Certifying the spin gap of a triangular prism in the attractive Hubbard model

The six sites have one orbital each, and the nine bonds are 1–2–3, 4–5–6, 1–3, 1–4, 2–5, 3–6 and 4–6. The Hamiltonian is H = −t Σ hᵢⱼ + U Σ nᵢ↑nᵢ↓, where hᵢⱼ = Σσ (c†ᵢσ cⱼσ + h.c.) hops along a bond. Here t = 1 and U = −2, so energies are in units of t.

For three electrons in this finite lattice model, E(S) is the lowest energy with total spin S. Which spin lies lowest, and by how much?

Bounds are rounded outwards (lower ones down, upper ones up, after a tiny safety margin that can shift even round values). Gaps and percentages come from the rounded numbers.

The one-electron levels are −3, −1, 0 (twice) and 2 (twice), so three free electrons leave an open shell, with one in the orbital at −1. That level is spanned by |1⟩ + |2⟩ + |3⟩ − |4⟩ − |5⟩ − |6⟩.

S | multiplets | free electrons | E(S) ≤ (numerical eigenvector)
1/2 | 70 | −7.00 | −7.811
3/2 | 20 | −4.00 | −3.999

The trial states suggest Δ = E(3/2) − E(1/2) ≈ 3.812, but a positive lower bound on Δ needs a lower bound on E(3/2) above −7.811. We minimize ⟨H⟩ over moments for which ⟨A†B⟩ is a positive semidefinite matrix, and verify the dual solution in interval arithmetic. The sector enters as ⟨A†Z⟩ = 0 for Z = Σnᵢ − 3 and the total Sᶻ − S and S⁺, which annihilate a multiplet's top state. Operators that lead to an impossible sector are set to annihilate the state. Moments are averaged over the 12 permutations of the sites that preserve H. Rung 0 draws A and B from 1, cᵢσ, nᵢ, nᵢ↑nᵢ↓, cᵢ↑cᵢ↓ and the spins Sᵢ, and each later rung adds a family, all together with adjoints, spin-rotated images and i ↔ j.

rung | added | moments | seconds | E(1/2) ≥ | E(3/2) ≥ | Δ ≥ | Δ ≤
0 | – | 33 and 33 | 0.1 | −9.001 | −4.001 | 3.810 | 5.002
1 | nᵢ↓cᵢ↑ on the 6 sites | 45 and 45 | 0.1 | −7.968 | −4.001 | 3.810 | 3.969
2 | c†ⱼ↓cᵢ↑cᵢ↓ on the 9 bonds | 96 and 96 | 0.4 | −7.879 | −4.001 | 3.810 | 3.880
3 | nᵢcⱼ↑ on the 9 bonds | 166 and 166 | 0.4 | −7.822 | −4.001 | 3.810 | 3.823

Rung 0 is the first to prove Δ > 0, and the last bracket is 0.34% as wide as the expected gap. So the ground state is a doublet, and these bounds put every other spin at least 3.810 higher. Here the sectors are small enough for verified Cholesky factorizations of H − E. With the numerical eigenvectors they give −7.8116 ≤ E(1/2) ≤ −7.8115 and −4.0001 ≤ E(3/2) ≤ −3.9999, so 3.8114 ≤ Δ ≤ 3.8117. The differences of each rung's two lower bounds, 3.967, 3.878 and 3.821 from rung 1 on, are only estimates. At rung 3, a rotation-invariant mixture with only ⟨S²⟩ ≥ 15/4 has 88 moments and gives E(3/2) ≥ −8.146, a loss of 4.145. Keeping Sᶻ = 3/2 but dropping the condition on S⁺ gives −4.001, with no loss at these digits.

Some uncertified moments at rung 3, beside the symmetry-averaged trial states', are:

moment | S = 1/2, optimum | S = 1/2, trial | S = 3/2, optimum | S = 3/2, trial
⟨Sᶻ₁⟩ | 0.083 | 0.083 | 0.250 | 0.250
⟨h₁₂⟩ | 0.970 | 0.976 | 0.500 | 0.500
⟨h₁₄⟩ | 0.337 | 0.330 | 0.333 | 0.333
electrons per orbital at −3.000 | 1.964 | 1.967 | 1.000 | 1.000
electrons per orbital at −1.000 | 0.976 | 0.985 | 1.000 | 1.000
electrons per orbital at 0.000 | 0.021 | 0.014 | 0.500 | 0.500
electrons per orbital at 2.000 | 0.009 | 0.010 | 0.000 | 0.000

For other values of U the first rungs give these lower bounds on Δ.

U | E(1/2) ≤ | E(3/2) ≤ | difference | rung 1 | rung 2 | rung 3
−8 | −11.945 | −3.999 | 7.946 | 7.944 | 7.944 | 7.944
1 | −6.698 | −3.999 | 2.699 | 2.697 | 2.697 | 2.697
2 | −6.452 | −3.999 | 2.453 | 2.451 | 2.451 | 2.451
4 | −6.088 | −3.999 | 2.089 | 2.087 | 2.087 | 2.087
8 | −5.664 | −3.999 | 1.665 | 1.663 | 1.663 | 1.663
16 | −5.299 | −3.999 | 1.300 | 1.298 | 1.298 | 1.298